A donor in a square quantum well in a strong magnetic field

A unit charge sits at the origin, and the electron is kept to 0 < z < 2 by hard walls, with no image forces. In effective atomic units the nonrelativistic electron has H = ½(p + A)² − 10 − 1/r, with A = 10(−y, x, 0), so B = 20, and the lowest Landau level is at 0. In the 3D continuum, enclose E, the lowest level with L_z = −3.

Bounds, including those on constants and percentages, are rounded outwards (lower ones down, upper ones up), as are the least and greatest depths. Gaps and percentages come from the printed numbers.

Since 1/r ≤ 1/z, one-dimensional hydrogen gives E ≥ −1/2. Binding is measured from the empty well's lowest level, (1/8)π² ≈ 1.233701.

The Landau level n costs 20n. Let Vₙ(z) be the attraction's element between levels 0 and n. A unit charge at the origin has V₀ = √10·[(15 − 18ζ² + 12ζ⁴ − 8ζ⁶)g + 30ζ − 16ζ³ + 8ζ⁵]/48, with ζ = √10·|z| and g = √π exp(ζ²) erfc ζ. That peaks at (5/16)√(10π) ≤ 1.752, where (Vₙ/V₀)² = 1/16, 9/640 and 5/1024 for n = 1, 2, 3, and falls as 1/|z| − 0.2/|z|³. On n ≥ 1, a computed matrix norm gives 1/r ≤ 0.43n√B, so the attraction and E use at most 0.43/√20 + 1.2338/20 ≤ 0.16 of those levels' cost. Completing the square on them puts E between the lowest levels of the 1D wells V₀ and
  W = V₀ + Y/0.84,  Y = Σ Vₙχₙ over all n ≥ 1.
Freezing z gives χₙ = Vₙ/(20n), and Schur's test allows the smoothed χₙ = (20n + ½p_z²)⁻¹Vₙ, taken on the whole line. The table's Y is summed from unrounded Vₙ.
z | axial attraction | V₀ | V₁ | V₂ | frozen Y | smoothed Y
0 | ∞ | 1.75 | 0.438 | 0.21 | 0.011 | 0.0095
0.15 | 6.67 | 1.68 | 0.387 | 0.17 | 0.0084 | 0.0076
0.3 | 3.33 | 1.52 | 0.290 | 0.11 | 0.0046 | 0.0045
0.6 | 1.67 | 1.17 | 0.141 | 0.034 | 0.0010 | 0.0011
1.2 | 0.833 | 0.740 | 0.0379 | 0.0042 | 7.2e-5 | 8.2e-5

The nodes of u″ = −q²u, q² = 2(depth + ε), count the levels below ε. Take ε = 0.275 with the frozen W's greatest depth in each step, and ε = 0.355 with V₀'s least. Start from u(0) = 0, and carry q and u′/u unrounded.
z | greatest | q | final u′/u | least | q | final u′/u
0 to 0.28 | 1.77 | 2.02 | 3.18 | 1.54 | 1.95 | 3.21
0.28 to 0.39 | 1.55 | 1.91 | 2.05 | 1.4 | 1.87 | 2.08
0.39 to 0.49 | 1.42 | 1.84 | 1.41 | 1.29 | 1.81 | 1.44
0.49 to 0.56 | 1.3 | 1.77 | 1.08 | 1.21 | 1.77 | 1.11
0.56 to 0.64 | 1.22 | 1.73 | 0.774 | 1.13 | 1.72 | 0.798
0.64 to 0.73 | 1.14 | 1.68 | 0.484 | 1.05 | 1.68 | 0.506
0.73 to 0.8 | 1.06 | 1.63 | 0.286 | 0.993 | 1.64 | 0.306
0.8 to 0.87 | 0.996 | 1.59 | 0.105 | 0.938 | 1.61 | 0.121
0.87 to 0.96 | 0.942 | 1.56 | −0.114 | 0.875 | 1.57 | −0.100
0.96 to 1.05 | 0.878 | 1.52 | −0.326 | 0.819 | 1.53 | −0.316
1.05 to 1.15 | 0.822 | 1.48 | −0.566 | 0.764 | 1.50 | −0.559
1.15 to 1.25 | 0.767 | 1.44 | −0.823 | 0.716 | 1.46 | −0.821
1.25 to 1.4 | 0.719 | 1.41 | −1.29 | 0.652 | 1.42 | −1.29
1.4 to 1.6 | 0.654 | 1.36 | −2.27 | 0.58 | 1.37 | −2.27
1.6 to 2 | 0.583 | 1.31 | −4220 | 0.477 | 1.29 | 22100 (after a node)
With 0 and 1 nodes, 0.275 ≤ E ≤ 0.355.

With fine steps, and χ₁ to χ_N smoothed and used in the trial f(z)(|0⟩ + Σχₙ|n⟩):
N | lower | upper | gap/binding | seconds
0 | 0.31538 | 0.31628 | 0.098% | 0.07
1 | 0.31534 | 0.31576 | 0.046% | 0.08
3 | 0.31534 | 0.31573 | 0.042% | 0.08
10 | 0.31534 | 0.31573 | 0.042% | 0.08
Relative gaps use the electron's binding energy at the best upper bound, 0.917971. The adiabatic approximation, which keeps V₀ alone, has its level between 0.31622 and 0.31628. So the fine steps account for a gap of at most 0.0066%, and that approximation misses between 0.053% and 0.099% of the binding. The binding energy is overstated 1.89 times by 1/r ≤ 1/z.

The adiabatic state has ⟨V₀⟩ ≈ 0.934, ⟨z⟩ ≈ 0.95 and √⟨z²⟩ ≈ 1.02 (uncertified), and rms distance from the axis √(8/20) ≈ 0.632.

Varying the lower wall's z at fixed width:
lower wall's z | lower | upper
0 | 0.31534 | 0.31573
−0.25 | 0.11934 | 0.12002
−0.5 | −0.08276 | −0.08180
−0.75 | −0.2310 | −0.2298
−1 | −0.2843 | −0.2830